Two coupled potential curves

(a) A particle on the line with two internal states has H = −d²/dx² + [[V₁, C], [C, V₂]] (ħ²/2m = 1), with V₁ = x² + 4x, V₂ = 4x² − x and C = 3. Enclose its lowest energy E₀.
(b) As in (a), with V₂ = 4x² − x + 1.
(c) As in (a), with V₂ = 4x² − x + 4.

Bounds are rounded outwards (lower ones down, upper ones up). Gaps and percentages come from the rounded numbers as printed.

(a) Each channel obeys −d²/dx² ≥ W′ − W² with a W of its own. So with Uᵢ = Vᵢ + Wᵢ′ − Wᵢ², H ≥ E if U₁ > E and (U₁ − E)(U₂ − E) ≥ C² everywhere.

The uncoupled oscillators' W₁ = x + 2 and W₂ = 2x − 1/4 give the constants −3 and 31/16, so E₀ ≥ −17/32 − √((79/32)² + 9) > −4.417.

Take W₁ = W₂ = 2x/3 + 13/12, and E = −23/6. Then
  U₁ − E = 5x²/9 + 23x/9 + 479/144 = (5/9)(x + 23/10)² + 31/80
  U₂ − E = 32x²/9 − 22x/9 + 479/144
  (U₁ − E)(U₂ − E) − C² = 160x⁴/81 + 626x³/81 + 3209x²/432 + 479x/1296 + 42817/20736 = (x + 2)²[(160/81)(x − 7/160)² + 191/960] + (1/64)(x + 8)² + 65/256
so E₀ ≥ −23/6 > −3.834.

Upper bound. Put exp(−a(x − bᵢ)²/2) in channel i, with overlap exp(−a(b₁ − b₂)²/4). For a = 1, b₁ = −7/4 and b₂ = −1, the channels' energies are 1/2 + 1/2 − 63/16 = −47/16 and 1/2 + 2 + 5 = 15/2, and their coupling is 3e^(−9/64). So E₀ ≤ 73/32 − √((167/32)² + 9e^(−9/32)) < −3.552.

So −3.834 ≤ E₀ ≤ −3.552, a gap of 32% of the height above the lower adiabatic curve's minimum (0.868). Numerically (uncertified) E₀ ≈ −3.5616. On the same scale the lower bounds −4.417 and −3.834 miss it by 99% and 31%, and the upper by 1.1%.

(b) The uncoupled oscillators' W₁ = x + 2 and W₂ = 2x − 1/4 give the constants −3 and 47/16, so E₀ ≥ −1/32 − √((95/32)² + 9) > −4.252.

Take W₁ = W₂ = 3x/4 + 4/3, and E = −37/10. Then
  U₁ − E = 7x²/16 + 2x + 481/180 = (7/16)(x + 16/7)² + 487/1260
  U₂ − E = 55x²/16 − 3x + 661/180
  (U₁ − E)(U₂ − E) − C² = 385x⁴/256 + 89x³/16 + 6901x²/1440 − 121x/180 + 26341/32400 = (x + 2)²[(385/256)(x − 58/385)² + 611/11088] + (1/2)(x + 47/60)² + 9671/64800
so E₀ ≥ −37/10 = −3.7.

For a = 1, b₁ = −7/4 and b₂ = −1, the channels' energies are 1/2 + 1/2 − 63/16 = −47/16 and 1/2 + 2 + 6 = 17/2, and their coupling is 3e^(−9/64). So E₀ ≤ 89/32 − √((183/32)² + 9e^(−9/32)) < −3.503.

So −3.700 ≤ E₀ ≤ −3.503, a gap of 22% of the height above the lower adiabatic curve's minimum (0.897). Numerically (uncertified) E₀ ≈ −3.5102. On the same scale the lower bounds −4.252 and −3.700 miss it by 83% and 21%, and the upper by 0.80%.

(c) The uncoupled oscillators' W₁ = x + 2 and W₂ = 2x − 1/4 give the constants −3 and 95/16, so E₀ ≥ 47/32 − √((143/32)² + 9) > −3.9137.

Take W₁ = W₂ = 7x/8 + 13/8, and E = −7/2. Then
  U₁ − E = 15x²/64 + 37x/32 + 111/64 = (37/192)(x + 3)² + x²/24
  U₂ − E = 207x²/64 − 123x/32 + 367/64
  (U₁ − E)(U₂ − E) − C² = 3105x⁴/4096 + 2907x³/1024 + 5139x²/2048 − 37x/1024 + 3873/4096 = (x + 2)²[(3105/4096)(x − 44/345)² + 41371/235520] + (1/16)(x − 15/128)² + 50527/262144
so E₀ ≥ −7/2 = −3.5.

For a = 1, b₁ = −11/6 and b₂ = −7/6, the channels' energies are 1/2 + 1/2 − 143/36 = −107/36 and 1/2 + 2 + 191/18 = 118/9, and their coupling is 3e^(−1/9). So E₀ ≤ 365/72 − √((193/24)² + 9e^(−2/9)) < −3.4084.

So −3.5000 ≤ E₀ ≤ −3.4084, a gap of 9.7% of the height above the lower adiabatic curve's minimum (0.944). Numerically (uncertified) E₀ ≈ −3.41121. On the same scale the lower bounds −3.9137 and −3.5000 miss it by 53% and 9.4%, and the upper by 0.30%.